N-representability conditions along a potential curve: starting from two Ge–N π bonds and one lone pair of GeN⁻ at 1.44 Å

We compare three geometries.
A. GeN⁻, with its nuclei 1.44 Å apart along z.
B. GeN⁻, with its nuclei 2.35 Å apart along z.
C. GeN⁻, with its nuclei 3.50 Å apart along z.

We keep 6 electrons in 5 atom-centred combinations of RHF/def2-SVP orbitals, and freeze the other 34. They are 1 = sp(Ge), 2 = px(Ge), 3 = px(N), 4 = py(Ge), 5 = py(N). At B, 1 = s(Ge). At C, 1 = s(Ge).

H = Σ h_pq E_pq + ½ Σ (pq|rs)(E_pq E_rs − δ_qr E_ps), where E_pq = a_p†a_q + b_p†b_q, and a and b annihilate up and down electrons. Our bounds are for this finite model, defined by these rounded integrals, with h_pq = h_qp, (pq|rs) = (qp|rs) = (rs|pq) and all others zero. All energies are in millihartree. H leaves out the nuclear repulsion and the frozen electrons' energy, which change with the geometry, so only the gaps can be compared between geometries. Each integral is given at A/B/C.
h11 = −1646/−1655/−1601, h22 = −1480/−1339/−1234, h33 = −1985/−1653/−1516, h44 = −1480/−1339/−1234, h55 = −1985/−1653/−1516, h23 = −120/−5/25, h45 = −120/−5/25
(11|11) = 411/411/406, (11|22) = 339/344/350, (11|33) = 234/189/143, (11|44) = 339/344/350, (11|55) = 234/189/143, (22|22) = 363/343/341, (22|33) = 292/211/148, (22|44) = 320/304/302, (22|55) = 283/207/147, (33|33) = 711/663/658, (33|44) = 283/207/147, (33|55) = 639/596/592, (44|44) = 363/343/341, (44|55) = 292/211/148, (55|55) = 711/663/658
(12|12) = 63/70/74, (13|13) = 2/1/0, (14|14) = 63/70/74, (15|15) = 2/1/0, (23|23) = 7/3/1, (24|24) = 21/19/19, (25|25) = 1/0/0, (34|34) = 1/0/0, (35|35) = 36/33/33, (45|45) = 7/3/1
(11|23) = −10/−11/−9, (11|45) = −10/−11/−9, (22|23) = 0/−7/−7, (22|45) = 0/−6/−6, (33|23) = −11/−15/−13, (33|45) = −10/−14/−12, (44|23) = 0/−6/−6, (44|45) = 0/−7/−7, (55|23) = −10/−14/−12, (55|45) = −11/−15/−13
(12|13) = −8/−6/−4, (14|15) = −8/−6/−4, (23|45) = 5/2/1, (24|35) = 5/2/1, (25|34) = 1/0/0, (25|35) = 0/−1/−1, (34|35) = 0/−1/−1

We want one set of conditions that bounds the energy E of the lowest singlet well at all three geometries. Which are needed where? The variational 2-RDM (two-electron reduced density matrix) lower bound, or bootstrap, is a semidefinite program. Its unknowns are the one- and two-body moments (expectation values), and it minimizes ⟨H⟩ under conditions that the true state meets. The moments that it finds, the minimizer, need not be those of any state. They can be taken real, and averaged over spin rotations and the changes of orbitals' signs that leave H unchanged. We start with the sum rules ⟨N⟩ = 6, ⟨E_pq N⟩ = 6⟨E_pq⟩ and ⟨S²⟩ = 0, and with ⟨O†O⟩ ≥ 0 for every O that removes two electrons (the P condition), adds two (Q) or moves one (G). At each step we try further conditions, going on to larger ones, up to a limit, if none gains much. We shortlist them by their results, and from that list keep the cheapest that lowers the largest gap at least two thirds as much as the best.

For orbital 1, say, n1 = E11, m1 = 2 − n1, q1 = n1 − 1, S1 is its spin, and z1 and s1 project on zero and single occupation. Numbers are computed in floating point unless they are called proved. Proved bounds are rounded outwards. Unproved energies and gains can be off by 1 in their last digit, as we round them so that they add up. Working uses the printed numbers, an expectation value given without working uses the unrounded moments, and a 0 may be a small number rounded.

The upper bounds come from trial states. Their main configurations are given as the number of electrons in each orbital, with their weights rounded down.
At A, the lowest singlet eigenvector is at −6000.633, with 21111 36.9%, 20211 19.4%, 21102 19.4%, 20220 5.6%, 22002 5.6%, 20202 4.2%.
At B, the lowest singlet eigenvector is at −5270.348, with 21111 73.5%, 20211 8.9%, 21102 8.9%, 20220 2.2%, 22002 2.2%, 21120 1.6%.
At C, the lowest singlet eigenvector is at −5046.334, with 21111 96.4%, 20211 1.6%, 21102 1.6%, 21120 0.07%, 22011 0.07%, 20220 0.02%.

Step 1. P, Q and G leave gaps of 3.665, 9.479 and 10.932.

We look at A. We show a few of the moments, rounded, in units of 10⁻⁴. We mostly pick ones that differ a lot from the trial state's, or that a test below depends on.
moment | meaning | trial state | minimizer
s2 | px(Ge) singly occupied | 6047 | 6124
s3 | px(N) singly occupied | 6047 | 6153
S2·S4 | spin correlation of px(Ge) and py(Ge) | 265 | 315
S2·S5 | spin correlation of px(Ge) and py(N) | −293 | −343
S3·S4 | spin correlation of px(N) and py(Ge) | −293 | −343
E21² | a pair from sp(Ge) to px(Ge) | −494 | −623
E41² | a pair from sp(Ge) to py(Ge) | −494 | −623
Against the trial state, the minimizer changes the terms of H that move no electrons by −6.24. Among the others, it saves most on moving a pair from sp(Ge) to px(Ge) (−0.81), then a pair from sp(Ge) to py(Ge) (−0.81), then two electrons from px(Ge) and py(Ge) to px(N) and py(N) (−0.25).

To find the numbered tests, we scan thousands of simple inequalities at the minimizer, and pick a few that it breaks, favouring short ones with a large estimated gain.

Erdahl's T2 condition is ⟨O†O + OO†⟩ ≥ 0 for any sum O of products of a creator followed by two annihilators. The three-body terms cancel. T2′ extends T2 by letting each of its two squares add its own single annihilators, on any of the same orbitals, to O.
(1) This tests the amplitude for moving a pair from sp(Ge) to px(Ge) with the T2′ operators u = q2a1, v = q3a1 and w = E12a2, writing (u,v) for ⟨u†v + vu†⟩.
(u,u) = ⟨1 − s2⟩ = 10000 − 6124 = 3876
(v,v) = ⟨1 − s3⟩ = 10000 − 6153 = 3847
(w,w) = ⟨½ − ½ q2 − ½ s2 + ½ m1q2⟩ = 5000 − ½(−1919) − ½(6124) + ½(112) = 2953.5
(u,v) = ⟨q2q3⟩ = −3826
(u,w) = ⟨−E21²⟩ = 623
(v,w) = 0
For O = 5u + 5v − w, (O,O) = 25(3876) + 25(3847) + 2953.5 + 50(−3826) − 10(623) − 10(0) = −1501.5, which is impossible. The trial state gives 716. Mixing in 1501.5/2217.5 ≈ 68% of the trial state would repair it, so alone it can close at most that much of the gap.

We look at B.
moment | meaning | trial state | minimizer
q3 | excess electrons in px(N) | 776 | 1072
q3q5 | excess electrons in px(N) times excess electrons in py(N) | −442 | −1005
S2·S5 | spin correlation of px(Ge) and py(N) | −2283 | −1361
S3·S4 | spin correlation of px(N) and py(Ge) | −2283 | −1361
E32 | an electron from px(Ge) to px(N) | 6073 | 6368
Against the trial state, the minimizer changes the terms of H that move no electrons by +1.53. Among the others, it saves most on moving an electron from px(Ge) to px(N) (−3.03), then an electron from py(Ge) to py(N) (−3.03), then a pair from px(N) to py(N) (−1.40).

(2) X = q3 + q5, the electrons in px(N) and py(N) less 2, takes integer values, so X² ≥ X.
⟨X⟩ = ⟨q3 + q5⟩ = 1072 + 1072 = 2144
⟨X²⟩ = ⟨2 − s3 − s5 + 2 q3q5⟩ = 20000 − 7963 − 7963 + 2(−1005) = 2064
⟨½X(X − 1)⟩ = ½(2064) − ½(2144) = −40, which is impossible. The trial state gives 357.

We look at C.
moment | meaning | trial state | minimizer
q3 | excess electrons in px(N) | 159 | 902
q5 | excess electrons in py(N) | 159 | 902
q3q5 | excess electrons in px(N) times excess electrons in py(N) | −6 | −600
E32 | an electron from px(Ge) to px(N) | 1945 | 2521
E54 | an electron from py(Ge) to py(N) | 1945 | 2521
Against the trial state, the minimizer changes the terms of H that move no electrons by −2.61. Among the others, it saves most on moving an electron from px(Ge) to px(N) (−2.10), then an electron from py(Ge) to py(N) (−2.10), then a pair from s(Ge) to px(Ge) (−1.52).

(3) An odd number of electrons in px(Ge), px(N), py(Ge) and py(N) leaves a net spin. With Y = q2 − q3 + q4 − q5 + 1 and T = S2 + S3 + S4 + S5, Y + 2Tz is odd, so its square is at least 1, and averaging over rotations gives 3Y² + 4T² ≥ 3.
⟨Y²⟩ = ⟨5 + 2 q2 − 2 q3 + 2 q4 − 2 q5 − s2 − s3 − s4 − s5 − 2 q2q3 + 2 q2q4 − 2 q2q5 − 2 q3q4 + 2 q3q5 − 2 q4q5⟩ = 5493
⟨T²⟩ = ⟨¾ s2 + ¾ s3 + ¾ s4 + ¾ s5 + 2 S2·S3 + 2 S2·S4 + 2 S2·S5 + 2 S3·S4 + 2 S3·S5 + 2 S4·S5⟩ = 0
⟨3Y² + 4T² − 3⟩ = 3(5493) + 4(0) − 30000 = −13521, which is impossible. The trial state gives 390.

(4) X = m1 + q3 + q5 takes integer values, so X² ≥ X.
⟨X⟩ = ⟨m1 + q3 + q5⟩ = 72 + 902 + 902 = 1876
⟨X²⟩ = ⟨2 + m1 + 2 z1 − s3 − s5 + 2 m1q3 + 2 m1q5 + 2 q3q5⟩ = 20000 + 72 + 2(36) − 9091 − 9091 + 2(7) + 2(7) + 2(−600) = 790
⟨½X(X − 1)⟩ = ½(790) − ½(1876) = −543, which is impossible. The trial state gives 33.

T1 is like T2, but for products of three annihilators. Three sets in braces give the orbitals for each of O's three factors. Doublet or quartet limits O to that spin. We can ask that a few orbitals have a positive reduced density matrix, with only the electron numbers and spins that the other orbitals can complete. Its higher moments are new unknowns, shared with any other condition on those orbitals.
A condition's cost is its number of Lagrange multipliers: one for an equation or inequality, and r(r + 1)/2 for each spin block with r rows, which makes 1000 for P, Q and G. Its gain is the rise in the bound when we add it and solve again.
To search for good orbitals for a type of condition, we estimate the gains of many choices at one geometry, solve with up to three of the most promising, and list the best at that geometry. Other candidates may just take the orbitals of a numbered test. In all we solve with 19 conditions, and list 14.
condition | cost | gain at A | gain at B | gain at C | largest gap
(1) alone | 1 | 0.082 | 0.000 | 0.000 | 10.932
(3) alone | 1 | 0.000 | 0.000 | 7.575 | 9.479
(2) for every choice of orbitals | 10 | 0.000 | 0.031 | 8.168 | 9.448
density matrix of {3,5} | 15 | 0.000 | 0.031 | 8.168 | 9.448
density matrix of {1,4} | 15 | 0.000 | 0.003 | 0.006 | 10.926
(4) for every choice of orbitals | 30 | 0.000 | 0.000 | 5.014 | 9.479
(3) for every choice of orbitals | 30 | 0.000 | 0.000 | 7.575 | 9.479
quartet T2 on {3,4,5}†{2,5}{4,5} | 45 | 0.000 | 0.404 | 0.905 | 10.027
doublet T1 on {3,5}{3,5}{2,4,5} | 55 | 0.035 | 0.690 | 0.434 | 10.498
(1) for every choice of orbitals | 60 | 0.133 | 0.149 | 0.005 | 10.927
density matrix of {1,3,5} | 91 | 0.015 | 0.899 | 8.469 | 8.580
T2′ on {2,3}†{5}{4,5} | 108 | 0.085 | 0.120 | 0.340 | 10.592
T1 on {2,3}{4,5}{2,3,4,5} | 146 | 0.310 | 1.537 | 1.967 | 8.965
quartet T2 on {2,3,4}†{2,3,4}{3,4,5} | 171 | 1.087 | 2.572 | 2.141 | 8.791
We keep the density matrix of {1,3,5}, and the gaps become 3.650, 8.580 and 2.463.

Step 2. The largest gap is at B.
moment | meaning | trial state | minimizer
q4q5 | excess electrons in py(Ge) times excess electrons in py(N) | −1513 | −2090
S2·S5 | spin correlation of px(Ge) and py(N) | −2283 | −1321
S3·S4 | spin correlation of px(N) and py(Ge) | −2283 | −1321
E32 | an electron from px(Ge) to px(N) | 6073 | 6545
E52E43 | electrons from px(Ge) to py(N) and from px(N) to py(Ge) | 781 | 1098

(5) This tests the amplitude for moving two electrons from px(Ge) and px(N) to py(Ge) and py(N) with the T2′ operators u = q4a3, v = q5a3 and w = E25a4.
(u,u) = ⟨1 − s4⟩ = 10000 − 7881 = 2119
(v,v) = ⟨1 − s5⟩ = 10000 − 7901 = 2099
(w,w) = ⟨½ − ½ q2q4 − ½ q2q5 + ½ q4q5 − 2 S2·S5⟩ = 5000 − ½(−1033) − ½(1060) + ½(−2090) − 2(−1321) = 6583.5
(u,v) = ⟨q4q5⟩ = −2090
(u,w) = ⟨−½ E52E43⟩ = −½(1098) = −549
(v,w) = ⟨−½ E52E43⟩ = −½(1098) = −549
For O = 7u + 7v + w, (O,O) = 49(2119) + 49(2099) + 6583.5 + 98(−2090) + 14(−549) + 14(−549) = −6926.5, which is impossible. The trial state gives 3867.

Braces limit O to some orbitals.
We solve with 14 conditions, and list 6.
condition | cost | gain at A | gain at B | gain at C | largest gap
(5) with any coefficients | 6 | 0.000 | 0.118 | 0.000 | 8.462
doublet T1 on {3,4,5} | 36 | 0.000 | 0.231 | 0.019 | 8.349
T1 on {3,4,5} | 37 | 0.000 | 0.231 | 0.019 | 8.349
(5) for every choice of orbitals | 120 | 0.000 | 0.175 | 0.181 | 8.405
T2′ on {2,3}†{4,5}{4,5} | 139 | 0.274 | 1.164 | 0.851 | 7.416
quartet T2 on {3,4,5}†{2,4,5}{3,4,5} | 171 | 0.976 | 2.121 | 1.317 | 6.459
We keep quartet T2 on {3,4,5}†{2,4,5}{3,4,5}, and the gaps become 2.674, 6.459 and 1.146.

Step 3. The largest gap is at B.
moment | meaning | trial state | minimizer
z1 | s(Ge) empty | 25 | 40
S1·S2 | spin correlation of s(Ge) and px(Ge) | 0 | 6
S2·S5 | spin correlation of px(Ge) and py(N) | −2283 | −1896
S3·S4 | spin correlation of px(N) and py(Ge) | −2283 | −1879
E54 | an electron from py(Ge) to py(N) | 6073 | 6245

(6) The spin of px(Ge) can couple to s(Ge) only while that holds one electron, and S1·S2 is −¾ in a singlet and ¼ in a triplet. So S1·S2 ≤ ¼ s1.
⟨¼ s1 − S1·S2⟩ = ¼(0) − 6 = −6, which is impossible. The trial state gives 0.

(7) An odd number of electrons in py(Ge) leaves a net spin. With Y = q4 and T = 2 S1 + S4, Y + 2Tz is odd, so 3Y² + 4T² ≥ 3.
⟨Y²⟩ = ⟨1 − s4⟩ = 10000 − 8092 = 1908
⟨T²⟩ = ⟨3 s1 + ¾ s4 + 4 S1·S4⟩ = 3(0) + ¾(8092) + 4(−6) = 6045
⟨3Y² + 4T² − 3⟩ = 3(1908) + 4(6045) − 30000 = −96, which is impossible. The trial state gives 0.

We solve with 13 conditions, and list 6.
condition | cost | gain at A | gain at B | gain at C | largest gap
(7) alone | 1 | 0.057 | 0.028 | 0.003 | 6.431
density matrix of {1,2} | 15 | 0.070 | 0.028 | 0.003 | 6.431
(6) for every choice of orbitals | 20 | 0.070 | 0.028 | 0.003 | 6.431
T1 on {1,4,5} | 37 | 0.014 | 0.053 | 0.009 | 6.406
quartet T2 on {2,4,5} | 45 | 0.044 | 0.097 | 0.001 | 6.362
density matrix of {2,3,5} | 91 | 1.237 | 3.543 | 0.639 | 2.916
We keep the density matrix of {2,3,5}, and the gaps become 1.437, 2.916 and 0.507.

Step 4. The largest gap is at B.
moment | meaning | trial state | minimizer
s2 | px(Ge) singly occupied | 8426 | 8259
S2·S5 | spin correlation of px(Ge) and py(N) | −2283 | −2065
S3·S4 | spin correlation of px(N) and py(Ge) | −2283 | −2067
E54 | an electron from py(Ge) to py(N) | 6073 | 6305
E21² | a pair from s(Ge) to px(Ge) | −231 | −290

We solve with 8 conditions, and list 4.
condition | cost | gain at A | gain at B | gain at C | largest gap
density matrix of {3,4,5} | 91 | 0.986 | 2.269 | 0.430 | 0.647
T1 on {1,4,5}{2,4,5}{2,4,5} | 163 | 0.000 | 0.004 | 0.006 | 2.912
quartet T2 on {2,3,5}†{2,4,5}{3,4,5} | 171 | 0.090 | 0.029 | 0.006 | 2.887
doublet T1 on {1,2}{2,4}{2,3,4,5} | 210 | 0.002 | 0.000 | 0.001 | 2.916
We keep the density matrix of {3,4,5}, and the gaps become 0.451, 0.647 and 0.077.

The non-parallelity error, the largest gap less the smallest, has gone from 7.267 to 0.570. For comparison, P, Q and G would leave 2.398, 6.322 and 8.585 with all of T1 at a cost of 875, or 0.779, 3.875 and 7.305 with all of T2′ at a cost of 10455.

For the conditions that we kept, the Lagrange multipliers write H as a constant plus terms with nonnegative expectation values (a sum-of-squares certificate, too long to print). Rounding them and the trial states, checking in exact arithmetic and rounding the result outwards proves −6001.084 ≤ E(A) ≤ −6000.632, −5270.996 ≤ E(B) ≤ −5270.348 and −5046.411 ≤ E(C) ≤ −5046.333.
Evaluating the certificate in the trial state shows where the remaining gap at B is, rounded so as to add up: 0.040 in P, 0.368 in Q, 0.027 in G, 0.059 in the density matrix of {1,3,5}, 0.079 in quartet T2 on {3,4,5}†{2,4,5}{3,4,5}, 0.035 in the density matrix of {2,3,5} and 0.039 in the density matrix of {3,4,5}.